Ground-state bootstrap of an anharmonic well in a magnetic field

A spinless particle of unit mass and charge moves in ℝ², with ħ = 1, in a uniform field B = 1 across the plane. H = ½(p − A)² + V, with A = ½B(−y, x) and
  V = −2(x² + y²) + 0.1(x² + y²)² + 0.5x²y² + 0.25(x² + y²)³ + x + 2x².
Bound the ground energy E₀ on both sides.

Bounds, including those on V and trial energies, are rounded outwards (lower ones down, upper ones up). Widths, growth factors and percentages come from the printed numbers.

Expanded,
  H = 0.5p_x² + 0.5p_y² − 0.5xp_y + 0.5yp_x + 0.25x⁶ + 0.75x⁴y² + 0.75x²y⁴ + 0.25y⁶ + 0.1x⁴ + 0.7x²y² + 0.1y⁴ + 0.125x² − 1.875y² + x.
Means are averaged over the symmetry y → −y with complex conjugation. The equations of motion are
  i[H, x] = p_x + 0.5y
  i[H, y] = p_y − 0.5x
  i[H, p_x] = 0.5p_y − 1.5x⁵ − 3x³y² − 1.5xy⁴ − 0.4x³ − 1.4xy² − 0.25x − 1
  i[H, p_y] = −0.5p_x − 1.5x⁴y − 3x²y³ − 1.5y⁵ − 1.4x²y − 0.4y³ + 3.75y
and stationarity gives
  O = y: ⟨p_y⟩ − 0.5⟨x⟩ = 0
  O = p_x: 0.5⟨p_y⟩ − 1.5⟨x⁵⟩ − 3⟨x³y²⟩ − 1.5⟨xy⁴⟩ − 0.4⟨x³⟩ − 1.4⟨xy²⟩ − 0.25⟨x⟩ − 1 = 0
  O = xy: ⟨xp_y⟩ + ⟨yp_x⟩ − 0.5⟨x²⟩ + 0.5⟨y²⟩ = 0
  O = xp_x: ⟨p_x²⟩ + 0.5⟨xp_y⟩ + 0.5⟨yp_x⟩ − 1.5⟨x⁶⟩ − 3⟨x⁴y²⟩ − 1.5⟨x²y⁴⟩ − 0.4⟨x⁴⟩ − 1.4⟨x²y²⟩ − 0.25⟨x²⟩ − ⟨x⟩ = 0
  O = yp_y: ⟨p_y²⟩ − 0.5⟨xp_y⟩ − 0.5⟨yp_x⟩ − 1.5⟨x⁴y²⟩ − 3⟨x²y⁴⟩ − 1.5⟨y⁶⟩ − 1.4⟨x²y²⟩ − 0.4⟨y⁴⟩ + 3.75⟨y²⟩ = 0
No operator lowers the ground energy, so ⟨O†[H, O]⟩ ≥ 0:
  O = x − iy: −⟨xp_y⟩ + ⟨yp_x⟩ + 0.5⟨x²⟩ + 0.5⟨y²⟩ + 1 ≥ 0
  O = p_x + ip_y: −0.5⟨p_x²⟩ − 0.5⟨p_y²⟩ + 1.5⟨x⁵p_y⟩ − 1.5⟨x⁴yp_x⟩ + 3⟨x³y²p_y⟩ − 3⟨x²y³p_x⟩ + 1.5⟨xy⁴p_y⟩ − 1.5⟨y⁵p_x⟩ + 0.4⟨x³p_y⟩ − 1.4⟨x²yp_x⟩ + 1.4⟨xy²p_y⟩ − 0.4⟨y³p_x⟩ + 0.25⟨xp_y⟩ + 3.75⟨yp_x⟩ + ⟨p_y⟩ + 4.5⟨x⁴⟩ + 9⟨x²y²⟩ + 4.5⟨y⁴⟩ + 1.3⟨x²⟩ + 1.3⟨y²⟩ − 1.75 ≥ 0
  O = p_x − ip_y: 0.5⟨p_x²⟩ + 0.5⟨p_y²⟩ − 1.5⟨x⁵p_y⟩ + 1.5⟨x⁴yp_x⟩ − 3⟨x³y²p_y⟩ + 3⟨x²y³p_x⟩ − 1.5⟨xy⁴p_y⟩ + 1.5⟨y⁵p_x⟩ − 0.4⟨x³p_y⟩ + 1.4⟨x²yp_x⟩ − 1.4⟨xy²p_y⟩ + 0.4⟨y³p_x⟩ − 0.25⟨xp_y⟩ − 3.75⟨yp_x⟩ − ⟨p_y⟩ + 4.5⟨x⁴⟩ + 9⟨x²y²⟩ + 4.5⟨y⁴⟩ + 1.3⟨x²⟩ + 1.3⟨y²⟩ − 1.75 ≥ 0
  O = p_x − ix: −⟨p_x²⟩ + 0.5⟨xp_y⟩ − 0.5⟨yp_x⟩ − 1.5⟨x⁶⟩ − 3⟨x⁴y²⟩ − 1.5⟨x²y⁴⟩ + 3.35⟨x⁴⟩ + 3.1⟨x²y²⟩ + 0.75⟨y⁴⟩ + 0.35⟨x²⟩ + 0.7⟨y²⟩ − ⟨x⟩ + 0.625 ≥ 0
  O = p_y − iy: −⟨p_y²⟩ + 0.5⟨xp_y⟩ − 0.5⟨yp_x⟩ − 1.5⟨x⁴y²⟩ − 3⟨x²y⁴⟩ − 1.5⟨y⁶⟩ + 0.75⟨x⁴⟩ + 3.1⟨x²y²⟩ + 3.35⟨y⁴⟩ + 0.7⟨x²⟩ + 4.35⟨y²⟩ − 1.375 ≥ 0
Products of x and p are Weyl-ordered.

The lowest Landau level and V ≥ −2.023, which a sum of squares proves, give E₀ ≥ −1.523.

By themselves, squares O†O with O above weight 3 add nothing, since their leading terms can't cancel. They count in the rows that impose both ⟨O†O⟩ ≥ 0 and ⟨O†[H, O]⟩ ≥ 0. The weights are 1 for x and y and 3 for each momentum. The table has the least and greatest ⟨H⟩ that the constraints allow, for all O up to a weight, from exactly checked semidefinite duals. The width between them is relative to E₀ − min V ≈ 2.34.

constraints | free moments | lower | upper | width | seconds
squares only | 27 | 0.17 | none | — | 0.03
both, weight 3 | 27 | 0.17 | 0.93 | 0.32 | 0.07
both, weight 4 | 48 | 0.304 | 0.403 | 0.042 | 0.3
both, weight 5 | 76 | 0.31538 | 0.357 | 0.018 | 1
both, weight 6 | 106 | 0.315971 | 0.316065 | 4.0×10⁻⁵ | 5
both, weight 7 | 148 | 0.31598705 | 0.31598712 | 3.0×10⁻⁸ | 13

A trial state with 46 oscillator states a mode gives E₀ ≤ 0.31598707. With constraints left out at weight 5, each bound's distance from the opposite end of the best interval, [0.31598705, 0.31598707], grows by the factor in brackets:

restriction | lower | upper
momenta appear in no product | 0.296 (×33) | 0.81 (×12)
no O above weight 3 mixes variables | 0.285 (×51) | 0.58 (×6.4)
⟨O†[H, O]⟩ ≥ 0 only to weight 4, stationarity kept | 0.3142 (×2.9) | 0.373 (×1.4)
⟨O†O⟩ only to weight 4 | 0.3124 (×5.9) | 0.394 (×1.9)

With ⟨H⟩ at most the trial state's energy, the constraints bound other means, beside uncertified values.

mean of | certified at weight 5 | an optimum with squares only
L = xp_y − yp_x | [0.1197, 0.1229] | 0.35
x² + y² | [0.8891, 0.8941] | 1.16
x | [−0.2691, −0.2667] | −0.19
x² − y² | [−0.2847, −0.2758] | −0.68
(x² + y²)² | [1.2609, 1.2695] | 1.46

The trial states (x + iy)ᵐ exp(−(x² + y²)/4v) have energies
  m = 0: 0.25/v − 1.75v + 1.3v² + 12v³ ≤ 0.747 at v = 0.31
  m = 1: 0.5/v − 0.5 − 3.5v + 3.9v² + 48v³ ≤ 1.619 at v = 0.25
At B = 0, weight 5 and a trial state put the ground energy in [0.23241, 0.23314], so the diamagnetic shift is in [0.082847, 0.083578]. Keeping the zero-field state adds B²⟨x² + y²⟩/8 ≈ 0.1126, which is 35% above the shift's upper bound. In other fields, at weight 5:

B | E₀ | ⟨xp_y − yp_x⟩
0.5 | [0.253, 0.288] | [0.056, 0.077]
1.5 | [0.414, 0.465] | [0.196, 0.294]
2 | [0.544, 0.599] | [0.29, 0.46]